The monomer–dimer gas on a three-dimensional net with coordination 3 and 5

The infinite net has sites A, B, C and D in each cell (r₁,r₂,r₃). The bonds are A–B, A–B(0,1,0), A–B(0,0,−1), B–C, B–C(−1,0,0), C–D, C–D(0,−1,0), C–D(0,0,−1) and their translates, where a bare letter means cell 0. Dimers cover bonds, no two sharing a site, with activity z = 1. Bound the pressure p = lim (ln Z)/N per site.

Bounds are rounded outwards (lower ones down, upper ones up). Gaps and percentages come from the printed numbers.

By Heilmann–Lieb the matching polynomial's roots are real, with squares x ≤ 4(5 − 1) = 16. So p is the mean of g(x) = ½ ln(1 + x), whose derivatives alternate in sign. By Godsil, ⟨xᵏ⟩ counts closed walks of length 2k on the tree of self-avoiding paths.

From A or D, the paths of 1, 2, … steps number 3, 12, 36, 108, 348, and the closed walks of 2, 4, … steps 3, 3² + 3×4 = 21, 3³ + 2×3×12 + 3×4² + 36 = 183, then 1761 and 17931.
From B or C, the paths of 1, 2, … steps number 5, 14, 44, 140, 428, and the closed walks of 2, 4, … steps 5, 5² + 3×2 + 2×4 = 39, 5³ + 2×5×14 + 3×2² + 2×4² + 44 = 353, then 3451 and 35397.
With six rings of 6 bonds per cell, the mean first departs from that on the tree of all non-reversing paths at k = 6: 282366 − 12×6/4 = 282348.

For k = 0, 1, …, the moments mₖ = ⟨xᵏ⟩ begin 1, 4, 30, 268, 2606, 26664, 282348, 3065080. The means of (16 − x)xᵏ begin 12, 34, 212, 1682, 15032, 144276.

A Gauss, Radau or Lobatto rule replaces the spectrum by a few weighted nodes with the same moments up to order K, fixing none, one or both ends of x's range as nodes. The others are the roots of a polynomial that is orthogonal under the weight which vanishes at those ends. The rule integrates a Hermite interpolant of g, whose remainder has one sign, so rules with a node at 0 give lower bounds and the others upper bounds.
K = 1: Lobatto gives (3/4) g(0) + (1/4) g(16), so p ≥ 0.354.
   Gauss gives g(4), so p ≤ 0.805.
K = 2: Radau gives (7/15) g(0) + (8/15) g(15/2), so p ≥ 0.570.
   Radau gives (72/79) g(17/6) + (7/79) g(16) ≈ 0.612 + 0.126, so p ≤ 0.738.
K = 3: Lobatto gives (347/848) g(0) + 0.558422 g(106/17) + (43/1328) g(16) ≈ 0 + 0.5526 + 0.0459, so p ≥ 0.598.
   Gauss, from the roots of 7x² − 74x + 86, gives 0.6625 g((37 − √767)/7) + 0.3375 g((37 + √767)/7) ≈ 0.280 + 0.393, so p ≤ 0.673.
K = 4: Radau, from the roots of 43x² − 596x + 1589, gives (495/1589) g(0) + 0.46013 g(3.602) + 0.22835 g(10.26) ≈ 0 + 0.351 + 0.276, so p ≥ 0.627.
   Radau, from the roots of 347x² − 3244x + 3061, gives 0.6066 g(1.065) + 0.3810 g(8.284) + 0.01238 g(16) ≈ 0.220 + 0.424 + 0.018, so p ≤ 0.662.
K = 5: Lobatto, from the roots of 3061x² − 38626x + 89415, gives 0.2856 g(0) + 0.4398 g(3.054) + 0.2699 g(9.565) + 0.004712 g(16) ≈ 0 + 0.3078 + 0.3182 + 0.0067, so p ≥ 0.632.
   Gauss, from the roots of 45x³ − 766x² + 3167x − 1748, gives 0.4897 g(0.6503) + 0.34703 g(5.4880) + 0.1633 g(10.88) ≈ 0.1227 + 0.3245 + 0.2021, so p ≤ 0.650.
K = 6: Radau, from the roots of 9614x³ − 195077x² + 1112182x − 1534727, gives 0.2357 g(0) + 0.3732 g(2.031) + 0.27086 g(6.9484) + 0.1202 g(11.31) ≈ 0 + 0.2069 + 0.2807 + 0.1509, so p ≥ 0.6385.
   Radau, from the roots of 204314x³ − 3224283x² + 12008378x − 5699417, gives 0.457624 g(0.554188) + 0.34237 g(4.8514) + 0.198174 g(10.3754) + 0.001828 g(16) ≈ 0.10090 + 0.30243 + 0.24093 + 0.00259, so p ≤ 0.6469.

Gaps are relative to the last row's midpoint, p ≈ 0.642, and some odd K are skipped.
K | p ≥ | p ≤ | gap/p
6 | 0.6385 | 0.6469 | 1.3%
7 | 0.6396 | 0.6439 | 0.67%
8 | 0.6411 | 0.6433 | 0.34%
10 | 0.64175 | 0.64234 | 0.092%
12 | 0.64193 | 0.64210 | 0.026%
14 | 0.641982 | 0.642029 | 0.0073%
15 | 0.641987 | 0.642013 | 0.0040%
These rules and 15 exact moments took 3 s. The Mayer series begins 2 − 15/2 + 134/3 − 1303/4 ≈ −286.6, with growing terms. At K = 8, knowing only x ≤ 32 gives p ≤ 0.6436, and having no ceiling p ≤ 0.6439, which multiply the gap by 1.1 and 1.3.

The covered share of the sites is ρ = ⟨zx/(1 + zx)⟩. Its derivatives in x alternate too, and the rules without the top node are Padé approximants. These are the first few.
ρ ≤ 4z/(1 + 4z) = 0.8000
ρ ≥ 8z/(2 + 15z) ≥ 0.4705
ρ ≤ (28z + 86z²)/(7 + 74z + 86z²) ≤ 0.6827
ρ ≥ (172z + 1094z²)/(43 + 596z + 1589z²) ≥ 0.5682
ρ ≤ (180z + 1714z² + 1748z³)/(45 + 766z + 3167z² + 1748z³) ≤ 0.6361
K = 15 gives 0.61100 ≤ ρ ≤ 0.61123. The Bethe approximation, which ignores rings, gives p ≈ 0.641937, and that lies 0.0078% of p below the lower bound.